Thermal magnetization of the spin-½ XY ferromagnet in a field on the pyrochlore lattice at T = 12

The infinite pyrochlore lattice has sites A, B, C and D in each cell (x,y,z). The bonds are A–B, A–B(−1,0,0), A–C, A–C(0,−1,0), A–D, A–D(0,0,−1), B–C, B–C(1,−1,0), B–D, B–D(1,0,−1), C–D, C–D(0,1,−1) and their translates, where a bare letter means cell 0. Each site has Pauli matrices X, Y, Z, and H is the sum of −XᵢXⱼ − YᵢYⱼ over bonds and −3 Zᵢ over sites. Bound ⟨Z₁⟩, where spin 1 is on A, in any equilibrium state at temperature T = 12 that has all of H's symmetries.

Bounds are rounded outwards (lower ones down, upper ones up), unless marked "about". Gaps come from the printed numbers.

In equilibrium no local operator a can lower the free energy, which gives the energy–entropy balance ⟨a†[H,a]⟩/T ≥ ⟨a†a⟩ ln(⟨a†a⟩/⟨aa†⟩). The right side is convex, and so at least its tangent (1 + t)⟨a†a⟩ − c⟨aa†⟩ whenever c ≥ eᵗ.

Number the nearby sites 2 = B, 3 = B(−1,0,0), 4 = C, 5 = C(0,−1,0), 6 = D, 7 = D(0,0,−1), 8 = A(1,0,0), 9 = C(1,−1,0), 10 = D(1,0,−1). Then [H, X₁] = 2iZ₁Y₂ + 2iZ₁Y₃ + 2iZ₁Y₄ + 2iZ₁Y₅ + 2iZ₁Y₆ + 2iZ₁Y₇ − 6iY₁ and [H, Z₁] = 2iY₁X₂ − 2iX₁Y₂ + 2iY₁X₃ − 2iX₁Y₃ + 2iY₁X₄ − 2iX₁Y₄ + 2iY₁X₅ − 2iX₁Y₅ + 2iY₁X₆ − 2iX₁Y₆ + 2iY₁X₇ − 2iX₁Y₇, and so on. Symmetry, with complex conjugation, reduces the averages needed below to m₁ = ⟨Z₁⟩, m₂ = ⟨X₁X₂⟩, m₃ = ⟨Z₁Z₂⟩, m₄ = ⟨X₂X₃⟩, m₅ = ⟨X₂X₅⟩, m₆ = ⟨X₁X₂Z₄⟩, m₇ = ⟨X₁X₂Z₃⟩, m₈ = ⟨X₁X₂Z₅⟩, m₉ = ⟨Z₁X₂X₃⟩ and m₁₀ = ⟨Z₁X₂X₅⟩. Each inequality is scaled to whole numbers.

For a lower bound:
a = X₁X₂ + Y₁Y₂ + Z₁Z₂ has ⟨a†a⟩ = 3 − 4m₂ − 2m₃, ⟨aa†⟩ = 3 − 4m₂ − 2m₃ and ⟨a†[H,a]⟩ = 48m₂ − 16m₄ − 32m₅, and with t = 0, c = 1 gives 3m₂ − m₄ − 2m₅ ≥ 0.
a = X₂ + iY₂ + Z₁X₂ + iZ₁Y₂ has ⟨a†a⟩ = 4 − 4m₃, ⟨aa†⟩ = 4 + 8m₁ + 4m₃ and ⟨a†[H,a]⟩ = −24 + 96m₂ + 24m₃, and with t = 0, c = 1 gives −1 + 4m₁ + 4m₂ + 5m₃ ≥ 0.
a = X₂ + iY₂ has ⟨a†a⟩ = 2 − 2m₁, ⟨aa†⟩ = 2 + 2m₁ and ⟨a†[H,a]⟩ = −12 + 12m₁ + 24m₂, and with t = −1/8, c = 23/26 gives −51 + 235m₁ + 104m₂ ≥ 0.
a = Z₂ + iX₁Y₂ − iY₁X₂ − Z₁ has ⟨a†a⟩ = 4 + 8m₂ − 4m₃, ⟨aa†⟩ = 4 − 8m₂ − 4m₃ and ⟨a†[H,a]⟩ = 16 + 144m₂ − 16m₃ + 16m₄ + 32m₅, and with t = 1, c = 11/4 gives 13 − 78m₂ − 13m₃ + 4m₄ + 8m₅ ≥ 0.
Added with weights 43, 28, 6, 11, these make −191 + 1522m₁ + 7m₂ − 3m₃ + m₄ + 2m₅ ≥ 0. As no m exceeds 1 in size, m₁ ≥ 89/761, about 0.117.

For an upper bound:
a = Z₂ + Z₁ − Z₁Z₂ has ⟨a†a⟩ = 3 − 4m₁ + 2m₃, ⟨aa†⟩ = 3 − 4m₁ + 2m₃ and ⟨a†[H,a]⟩ = 80m₂ − 32m₆ − 16m₇ − 32m₈, and with t = 0, c = 1 gives 5m₂ − 2m₆ − m₇ − 2m₈ ≥ 0.
a = X₁X₂ + Y₁Y₂ + Z₁Z₂ has ⟨a†a⟩ = 3 − 4m₂ − 2m₃, ⟨aa†⟩ = 3 − 4m₂ − 2m₃ and ⟨a†[H,a]⟩ = 48m₂ − 16m₄ − 32m₅, and with t = 0, c = 1 gives 3m₂ − m₄ − 2m₅ ≥ 0.
a = X₂ − iY₂ + X₁ − iY₁ has ⟨a†a⟩ = 4 + 4m₁ + 4m₂, ⟨aa†⟩ = 4 − 4m₁ + 4m₂ and ⟨a†[H,a]⟩ = 24 + 16m₁ + 72m₂ − 8m₃ − 16m₆ − 8m₉ − 16m₁₀, and with t = 1/2, c = 5/3 gives 4 − 17m₁ + 10m₂ − m₃ − 2m₆ − m₉ − 2m₁₀ ≥ 0.
a = X₂ − iY₂ − X₁ + iY₁ has ⟨a†a⟩ = 4 + 4m₁ − 4m₂, ⟨aa†⟩ = 4 − 4m₁ − 4m₂ and ⟨a†[H,a]⟩ = 24 + 32m₁ + 24m₂ + 8m₃ + 16m₆ + 8m₉ + 16m₁₀, and with t = 1, c = 11/4 gives 15 − 49m₁ − 3m₂ + 2m₃ + 4m₆ + 2m₉ + 4m₁₀ ≥ 0.
a = X₂ − iY₂ − X₁Z₂ + iY₁Z₂ has ⟨a†a⟩ = 4 + 4m₁ + 4m₂, ⟨aa†⟩ = 4 − 4m₁ − 4m₂ and ⟨a†[H,a]⟩ = 32 + 32m₁ + 128m₂ + 8m₄ + 16m₅ + 16m₆ + 8m₇ + 16m₈, and with t = 1, c = 11/4 gives 17 − 49m₁ − 25m₂ + 2m₄ + 4m₅ + 4m₆ + 2m₇ + 4m₈ ≥ 0.
Added with weights 4, 4, 2, 1, 2, these make 57 − 181m₁ − m₂ ≥ 0. As no m exceeds 1 in size, m₁ ≤ 58/181, about 0.320.

Imposing this for every a on k connected sites, at 12 equally spaced t up to ±0.6875, with stationarity and positive density matrices on k + 1 sites, is a semidefinite program. Gaps are relative to the last interval's midpoint, 0.231.
k | shapes of k sites | unknown averages | m₁ ≥ | m₁ ≤ | gap | time
1 | 1 | 3 | −0.133 | 0.432 | 245% | 0.09 s
2 | 1 | 15 | 0.161 | 0.286 | 54% | 0.2 s
3 | 3 | 111 | 0.183 | 0.278 | 41% | 6 s

At k = 3, the range is [−1.000, 1.000] without the balance inequalities, [0.183, 0.526] with only the negative t, [0.163, 0.278] with only the positive t, and [0.182, 0.282] with four t up to ±0.5625. Leaving out stationarity changes neither end by as much as 0.001. At other temperatures, with the t spaced to suit, it is [0.059, 0.065] at T = 48, [0.112, 0.133] at T = 24, [0.181, 0.532] at T = 6 and [0.118, 0.749] at T = 3.